The vorticity at which a superconducting disc nucleates in a uniform field

The linearized Ginzburg–Landau operator H = (−i∇ − A)² + 4r² acts on the continuum disc r < 1, with ∂ψ/∂r = 0 at r = 1. The field is B = 2, so A_φ = r. Which angular factor e^(imφ) has the lowest level E, and what is E?

Bounds are rounded outwards (lower ones down, upper ones up). Gaps come from the printed numbers.

The enclosed flux is Φ = r² quanta, and sector m has the potential (m − Φ)²/r² + 4r². Since 0 ≤ Φ ≤ 1, any m < 0 or m > 1 has a higher potential everywhere than the nearer of those two, and can't be lowest. Put x = r² and write the radial function as r^|m| f(x). For f > 0 obeying the boundary conditions, a sector's lowest level lies within the range of Hf/f (Barta). When its numerator and denominator are expanded in x^j(1 − x)^(n − j), with n the larger degree, Hf/f is a weighted mean of the ratios of their coefficients. Numerical solutions suggest separating the sectors at 3.6.

m = 0: Hf = −4x f″ − 4f′ + 5x f, with f′(1) = 0.
  f = 3 − 2x + x², f′ = −2 + 2x,
  Hf/f = (8 − x − 10x² + 5x³)/(3 − 2x + x²).
The ratios are 8/3 ≈ 2.67, 23/7 ≈ 3.29, 12/6 ≈ 2.00, 2/2 ≈ 1.00, all below 3.6.

m = 1: Hf = −4x f″ − 8f′ − (2 − 5x)f, with f′(1) = −½f(1).
  f = 8 − 7x + 4x² − x³, f′ = −7 + 8x − 3x²,
  Hf/f = (40 − 42x + 5x² + 22x³ − 5x⁴)/(8 − 7x + 4x² − x³).
The ratios are 40/8 ≈ 5.00, 118/25 ≈ 4.72, 119/31 ≈ 3.84, 66/18 ≈ 3.67, 20/4 ≈ 5.00, all above 3.6.

So the ground state has m = 0. Polynomials fitted to flatten Hf/f about the numerical energies, checked exactly, for it and for m = 1, which lies about 2.03 higher:
degree | E ≥ | E ≤ | m = 1 level ≥ | ≤ | E's gap/splitting | seconds
3 | 2.30 | 2.42 | 4.31 | 4.47 | 0.059 | 0.01
4 | 2.3623 | 2.3675 | 4.387 | 4.400 | 0.0026 | 0.01
6 | 2.365088 | 2.365108 | 4.393677 | 4.393715 | 9.9e-6 | 0.02

The candidate sectors' lowest levels are about 2.365 (m = 0) and 4.394 (m = 1).

The lowest sector as B is scaled:
factor | m | lower | upper
0.3 | 0 | 1.9552 | 1.9553
0.55 | 0 | 2.0517 | 2.0518
0.85 | 0 | 2.2411 | 2.2412
1 | 0 | 2.3650 | 2.3652
1.1 | 0 | 2.4583 | 2.4584